Eight strictly correlated electrons in a Gaussian dot with a Gaussian core

In the continuous plane, eight electrons have a density ρ that is the sum of a part ∝ exp(−r²), holding 3, and a part ∝ exp(−r²/9), holding 5. Pairs at distance d repel with w = 1/d − 1/√(d² + 4). V is the least mean repulsion of any plan, a joint distribution of the 8 positions with density ρ.

Bounds on V are rounded outwards (lower ones down, upper ones up), and percentages come from the printed numbers unless stated otherwise.

A first bound uses only ∫r²ρ = 3·1 + 5·9 = 48. As Σ_{i<j} d² = 8Σ|r_i|² − |Σr_i|², the mean d² of the 28 pairs is at most (2/7)·48 ≈ 13.7, and since w is falling and convex in d², V is at least 28 times w at that d²: V ≥ 0.90.

Upper bounds. The mean number N(r) within r is 1, 2, … at r = 0.567, 0.871, 1.19, 1.60, 2.16, 2.87, 3.81. Cut ρ into 1600 thin annuli of equal weight, deal them into 200 equally likely configurations, optimize each one's angles and rotate it at random. Placing electrons at N(r) = t, 1 + t, 2 + t, … for 0 < t < 1 gives V ≤ 3.3989, the zigzag t, 2 − t, 2 + t, 4 − t, 4 + t, … gives 3.3214, and annealing the deal gives 3.3080 (5 s).

Lower bounds. Suppose w ≥ g = u(r) + u(r′) + Σ_{l≤L} K_l(r, r′) cos lθ at all radii and mutual angles θ, where each kernel K_l is positive semidefinite. Summed over all pairs and self-pairs, its term is a sum of squared multipole moments, which average at least those of ρ (zero for l > 0). So V ≥ 7∫ρu + ½∬ρρK₀ − ½Σ∫ρK_l(r, r). A semidefinite program finds g in 18 radial splines, and interval arithmetic checks it everywhere, lowering it slightly where needed. Gaps to the best plan are relative to its repulsion:
L | unknowns | V ≥ | gap | time | g at r = r′ = 1.6
0 | 171 | 2.0987 | 37% | 5 s | 0.0475
1 | 342 | 3.0255 | 8.5% | 7 s | 0.1042 + 0.0764 cos θ
2 | 513 | 3.2602 | 1.4% | 8 s | 0.1487 + 0.1398 cos θ + 0.0385 cos 2θ
3 | 684 | 3.2968 | 0.34% | 11 s | 0.1713 + 0.1739 cos θ + 0.0608 cos 2θ + 0.0138 cos 3θ
4 | 855 | 3.2969 | 0.34% | 11 s | 0.1713 + 0.1740 cos θ + 0.0609 cos 2θ + 0.0139 cos 3θ + 0.0001 cos 4θ

So 3.2969 ≤ V ≤ 3.3080. What follows is uncertified. In the best plan, multipole fluctuations account for 29% of the unrounded gap (l = 1), 3% (l = 2) and 4% (l = 3). The rest is any other l, w − g on the plan's pairs, and discretization.

The bound's derivative approximates the Kantorovich potential v = δV/δρ; a trap −v would balance the repulsion. The last three columns are averages over the best plan, for an electron at r and for the count within r:
r | N(r) | ρ | v − v(5.4) | outward force | distance to nearest neighbour | count's variance
0.24 | 0.20 | 1.1 | 2.32 | 0.57 | 1.1 | 0.16
0.43 | 0.61 | 0.97 | 2.17 | 0.89 | 1.1 | 0.24
0.68 | 1.36 | 0.77 | 1.90 | 1.2 | 1.1 | 0.23
0.9 | 2.10 | 0.59 | 1.63 | 1.2 | 1.1 | 0.43
1.1 | 2.73 | 0.44 | 1.40 | 1.1 | 1.2 | 0.22
1.4 | 3.56 | 0.28 | 1.10 | 0.94 | 1.3 | 0.39
1.8 | 4.39 | 0.16 | 0.776 | 0.69 | 1.5 | 0.31
2.3 | 5.21 | 0.10 | 0.500 | 0.45 | 1.9 | 0.16
2.8 | 5.91 | 0.074 | 0.320 | 0.29 | 2.3 | 0.35
3.4 | 6.62 | 0.049 | 0.183 | 0.18 | 2.7 | 0.26
4.4 | 7.42 | 0.021 | 0.0600 | 0.083 | 3.6 | 0.24
5.4 | 7.80 | 0.0069 | 0 | 0.041 | 4.3 | 0.16

How closely the rounded series for g follow w at r = r′ = 1.6:
θ | w | L = 1 | L = 2 | L = 4
15° | 1.9047 | 0.1780 | 0.3171 | 0.4020
30° | 0.7455 | 0.1704 | 0.2890 | 0.3524
45° | 0.3902 | 0.1582 | 0.2476 | 0.2844
60° | 0.2346 | 0.1424 | 0.1994 | 0.2139
75° | 0.1552 | 0.1240 | 0.1515 | 0.1538
90° | 0.1108 | 0.1042 | 0.1102 | 0.1105
105° | 0.0845 | 0.0844 | 0.0792 | 0.0834
120° | 0.0682 | 0.0660 | 0.0596 | 0.0677
150° | 0.0519 | 0.0380 | 0.0469 | 0.0510
180° | 0.0475 | 0.0278 | 0.0474 | 0.0444

Each program's dual is a relaxed pair distribution. In any plan 8 + 2⟨Σ_{i<j} cos lθ⟩ is a mean square, but these distributions need to keep it nonnegative only for l ≤ L:
l | L = 1 | L = 2 | L = 4 | plan
1 | 0.5 | 0.2 | 0.4 | 0.3
2 | −41 | 1.2 | 0.5 | 0.8
3 | 24 | −24 | 4 | 2.0
4 | 46 | 33 | 13 | 4
5 | −14 | −1.0 | 15 | 13
6 | −13 | 21 | 6 | 7

Some of the plan's configurations, as radii and angles from the outermost, with their repulsion before rounding:
4.0 at 0°, 3.6 at 172°, 3.0 at 87°, 1.5 at 308°, 1.4 at 224°, 1.0 at 37°, 0.96 at 134°, 0.17 at 277°: repulsion 3.29
4.8 at 0°, 3.1 at 163°, 2.8 at 85°, 1.8 at 302°, 1.3 at 218°, 1.1 at 29°, 0.78 at 127°, 0.30 at 293°: repulsion 3.31
5.2 at 0°, 2.9 at 159°, 2.6 at 84°, 2.0 at 298°, 1.2 at 214°, 1.1 at 24°, 0.67 at 122°, 0.39 at 295°: repulsion 3.31
5.3 at 0°, 2.8 at 153°, 2.4 at 80°, 2.2 at 292°, 1.2 at 210°, 1.1 at 18°, 0.60 at 118°, 0.47 at 290°: repulsion 3.32
6.8 at 0°, 2.9 at 123°, 2.3 at 198°, 1.9 at 309°, 1.7 at 51°, 0.75 at 242°, 0.69 at 131°, 0.53 at 0°: repulsion 3.27